Is there a gap in a chain of 3 species with biased exchange?

Each site of an infinite chain has the states |0⟩, |1⟩, |2⟩, and H = Σhᵢ, where hᵢ acts on 2 consecutive sites as P₁ + 3P₂, with orthogonal projectors on
P₁: |01⟩ − 4|10⟩
P₂: |02⟩ − 2|20⟩
Bound Δ, the infimum of the positive spectrum over all finite defects and domain walls between zero-energy states.

All bounds are rounded outwards (lower ones down, upper ones up). The percentage width comes from the printed bounds, as does the percentage after “at least”, which is rounded down.

The moves conserve the counts N(1) and N(2). Up to period 3, the repeating patterns on which no term acts are 0, 1, 2, 12, 112 and 122.

Upper bounds. H maps a finite defect in such patterns only to other shapes and positions of it, and any positive level among these is at least Δ (z is the Bloch phase per step, tried at ±1). A search of hundreds of defects for low levels gave these examples:
- …000 2 000… only hops, in steps of 1. On it 5H = 15 − 6z − 6z⁻¹. At z = 1 this is 3/5.
- …000 1 000… only hops, in steps of 1. On it 17H = 17 − 4z − 4z⁻¹. At z = 1 this is 9/17.
- …1212 0 1212… and …2121 0 2121… form a closed class, which travels in steps of 2. On it 85H = [[209,−102−20z⁻¹], [−102−20z,131]]. At z = 1 the lowest level is (170 − √16405)/85 ≤ 0.4932.
- …111 0 222… reaches more than 1000 shapes. Keeping 3, 10, 40, 200, 1000 of them, always adding the narrowest neighbour (widths up to 2, 6, 21, 101, 501), and minimizing ⟨H²⟩/⟨H⟩, which ignores zero modes, gives Δ ≤ 0.940, 0.523, 0.492290, 0.492287, 0.492287.

On 3 sites, h₁+h₂ splits the strings on which it acts into connected classes:
001 010 100 (and 1 more with this spectrum): [[1,−4,0], [−4,17,−4], [0,−4,16]]/17, eigenvalues 0, 13/17, 21/17
002 020 200 (and 1 more with this spectrum): [[3,−6,0], [−6,15,−6], [0,−6,12]]/5, eigenvalues 0, 9/5, 21/5
012 102 120: [[5,−20,0], [−20,131,−102], [0,−102,204]]/85, characteristic polynomial x(85x² − 340x + 207), eigenvalues 0, 0.749, 3.25
021 201 210: [[51,−102,0], [−102,209,−20], [0,−20,80]]/85, characteristic polynomial x(85x² − 340x + 243), eigenvalues 0, 0.932, 3.07

On 4 sites, h₁+h₂+h₃ has these lowest classes:
0001 0010 0100 1000 (and 1 more with this spectrum): [[1,−4,0,0], [−4,17,−4,0], [0,−4,17,−4], [0,0,−4,16]]/17, characteristic polynomial x(x − 1)(289x² − 578x + 257), eigenvalues 0, (17 − 4√2)/17, 1, (17 + 4√2)/17
0012 0102 0120 1002 1020 1200: [[5,−20,0,0,0,0], [−20,136,−102,−20,0,0], [0,−102,209,0,−20,0], [0,−20,0,131,−102,0], [0,0,−20,−102,335,−102], [0,0,0,0,−102,204]]/85, eigenvalues 0, 0.622, 1.05, 2.07, 3.29, …
0112 1012 1102 1120: [[5,−20,0,0], [−20,85,−20,0], [0,−20,131,−102], [0,0,−102,204]]/85, characteristic polynomial x(1445x³ − 7225x² + 9219x − 3279), eigenvalues 0, 0.618, 1.13, 3.25

A short certificate, checked exactly, is M = {h₁,h₂} + ΣᵢΣ_P aᵢ(P) g(P) Pᵢ ≥ 0, where h = Σg(P) P:
projector | g | a₁, a₂ | g − Σa
P₁ | 1 | 0.35, 0.16 | 0.49
P₂ | 3 | 0.89, 1.62 | 0.49
The anticommutators have total weight 1 at distance 1, as in H², and farther terms commute and have products ≥ 0. So the translates of M add up to at most H² − 0.49H, and Δ ≥ 0.49. On each class of connected states on which a term acts, M is
001 010 100 (and 1 more with this spectrum): eigenvalues 0, 0.000970, 0.620
002 020 200 (and 1 more with this spectrum): [[486,−1332,720], [−1332,3651,−1974], [720,−1974,1068]]/500, eigenvalues 0, 0.00131, 10.4
012 102 120: eigenvalues 0, 0.000881, 6.34
021 201 210: eigenvalues 0, 0.00112, 3.11

Lower bounds. Let εₘ be the least nonzero level of m consecutive terms with open ends. Terms more than 1 apart commute, so their products are ≥ 0, and ‖h‖ ≤ 3. Squaring the block and adding its translates, as Knabe did, then gives Δ ≥ (mεₘ − 3)/(m − 1). Gosset and Mozgunov's weights j(m + 1 − j) on the terms give (ε₇ − 1/4) at m = 7. More flexibly, a semidefinite program makes Σᵢⱼhᵢhⱼ/(m − |i − j|) − γΣhᵢ/m + Y⊗1 − 1⊗Y ≥ 0 on the block, where Y acts on the excited states of m − 1 terms, within each class of strings that they connect. Over all translates Y cancels and only distant products are missing, so H² ≥ γH and Δ ≥ γ.
m | largest matrix | εₘ ≥ | in the class of | Knabe | Gosset–Mozgunov | unknowns in Y | γ | seconds
2 | 3 | 0.7491 | 012 | none | none | 2 | 0.492286 | 0.04
3 | 6 | 0.6179 | 0112 | none | none | – | not run | 0.02
4 | 10 | 0.5659 | 01122 | none | none | – | not run | 0.05
5 | 20 | 0.5376 | 011122 | none | 0.119 | – | not run | 0.1
6 | 35 | 0.5201 | 0111222 | 0.0241 | 0.206 | – | not run | 0.1
7 | 70 | 0.5117 | 01112222 | 0.0969 | 0.2617 | – | not run | 0.5

What mattered at m = 2. Each version of that inequality is limited by a worst block state (uncertified), whose products at distance 0, 1, … add up to about the best γ, in units of its energy. With Y = 0 it has 78, 22% of its energy on successive terms, whereas Y forces equal shares.
version | % of its energy in the leading parts of h | products by distance | γ
Y = 0 | P₁: 78, P₂: 22 | 1.446, −1.251 | 0.194
full | P₁: 79, P₂: 21 | 1.415, −0.923 | 0.492286

So 0.492286 ≤ Δ ≤ 0.492287, a width of under 0.001% of the upper bound. The level ε₇ exceeds Δ by at least 3.9%.